Landau levels with both Rashba and Dresselhaus coupling

An electron in the continuum plane has H = ½π² + 0.2(σ_xπ_y − σ_yπ_x) + 0.8(σ_xπ_x − σ_yπ_y) + ½σ_z, with π = p + ½(−y, x) for a field B = 1, Pauli matrices σ and ħ = m = e = 1. With n the Landau index, the parity (−1)ⁿσ_z is conserved. Enclose E, the lowest Landau level of parity −1.

Bounds, including intermediate ones, are rounded outwards (lower ones down, upper ones up). Relative gaps and percentages come from the printed numbers.

The state (n, σ_z) has energy (n + ½) + ½σ_z. The Rashba term joins (n, ↑) to (n + 1, ↓), with the squared element 2·1·0.2²(n + 1) = 0.08(n + 1). The Dresselhaus term joins (n, ↓) to (n + 1, ↑), with 1.28(n + 1). The sector is a chain with energies aᵢ and bonds bᵢ from i to i + 1:
i | n, spin | aᵢ | bᵢ²
0 | 0, ↓ | 0 | 1.28
1 | 1, ↑ | 2 | 0.16
2 | 2, ↓ | 2 | 3.84
3 | 3, ↑ | 4 | 0.32
4 | 4, ↓ | 4 | 6.4
5 | 5, ↑ | 6 | 0.48
6 | 6, ↓ | 6 | 8.96
7 | 7, ↑ | 8 | 0.64

Completing the square on the lowering operator leaves 0.5 + 0.5 − 0.08 = 0.92 for ↑ and 0.5 − 0.5 − 1.28 = −1.28 for ↓, so H ≥ −1.28.

Cutting the chain gives upper bounds. For lower bounds, Cauchy–Schwarz trades each bond b of the tail for shifts −w and −b²/w of its two sites. If the tail then stays above ε, there are at most as many levels below ε as negative pivots dᵢ = aᵢ − ε − bᵢ²/dᵢ₊₁.

Keep 3 sites, with w alternating between 1.3 and 0.099 from b₂ on. Site 3 becomes 4 − 0.099 − 3.84/1.3 ≥ 0.947, and site 4 becomes 4 − 1.3 − 0.32/0.099 ≥ −0.533. Every two sites these rise by 0.031 and 0.38. At ε = −0.533:
  d₂ = 2.533 − 1.3 ≈ 1.233
  d₁ = 2.533 − 0.16/1.233 ≈ 2.403235
  d₀ = 0.533 − 1.28/2.403235 ≈ 0.00038
With no negative pivots, E ≥ −0.533. The plain cut at ε = −0.520 has
  d₂ = 2.52
  d₁ = 2.52 − 0.16/2.52 ≈ 2.4565
  d₀ = 0.52 − 1.28/2.4565 ≈ −0.0011
With one negative pivot, E ≤ −0.520.

Keep 6 sites, with w alternating between 0.092 and 1.3 from b₅ on. Site 6 becomes 6 − 1.3 − 0.48/0.092 ≥ −0.51739131, and site 7 becomes 8 − 0.092 − 8.96/1.3 ≥ 1.01569230. Every two sites these rise by 0.26 and 0.031. At ε = −0.52667345:
  d₅ = 6.52667345 − 0.092 ≈ 6.43467345
  d₄ = 4.52667345 − 6.4/6.43467345 ≈ 3.53206198
  d₃ = 4.52667345 − 0.32/3.53206198 ≈ 4.436074813
  d₂ = 2.52667345 − 3.84/4.436074813 ≈ 1.661043324
  d₁ = 2.52667345 − 0.16/1.661043324 ≈ 2.4303484489
  d₀ = 0.52667345 − 1.28/2.4303484489 ≈ 0.00000000094
With no negative pivots, E ≥ −0.52667345. The plain cut at ε = −0.52667273 has
  d₅ = 6.52667273
  d₄ = 4.52667273 − 6.4/6.5266727 ≈ 3.5460812
  d₃ = 4.52667273 − 0.32/3.5460812 ≈ 4.43643227
  d₂ = 2.52667273 − 3.84/4.43643227 ≈ 1.66111235
  d₁ = 2.52667273 − 0.16/1.66111235 ≈ 2.4303517316
  d₀ = 0.52667273 − 1.28/2.4303517316 ≈ −0.0000000077
With one negative pivot, E ≤ −0.52667273.

In exact arithmetic, with gaps relative to the cyclotron energy 1:
sites | first w | lower | upper | relative gap | seconds
1 | 1.3 | −1.4 | 0.1 | 1.5 | 0.03
2 | 0.13 | −0.533 | −0.509 | 0.024 | 0.03
3 | 1.3 | −0.533 | −0.520 | 0.013 | 0.04
4 | 0.102 | −0.52670 | −0.52649 | 2.1e-4 | 0.03
5 | 1.3 | −0.526691 | −0.526634 | 5.7e-5 | 0.04
6 | 0.092 | −0.52667345 | −0.52667273 | 7.2e-7 | 0.04
8 | 0.089 | −0.5266734164 | −0.5266734149 | 1.5e-9 | 0.04

The eigenstate's weights on sites 0 to 5 are about 0.8118, 0.1759, 0.0102, 0.0020, 5.1e-5 and 7.9e-6 (uncertified). They give ⟨σ_z⟩ ≈ −0.644. Second-order perturbation theory from site 0 gives 0 − 1.28/2 ≈ −0.640, which is below the best lower bound by 11% of 1.

The first three levels of each parity:
parity | level | lower | upper
+1 | 1 | 0.02133 | 0.02134
+1 | 2 | 1.04728 | 1.04729
+1 | 3 | 1.45334 | 1.45335
−1 | 1 | −0.52668 | −0.52667
−1 | 2 | 0.71875 | 0.71876
−1 | 3 | 2.18448 | 2.18449
The ground level has parity −1, and the first gap lies between 0.54800 and 0.54802, against 1 without spin–orbit coupling.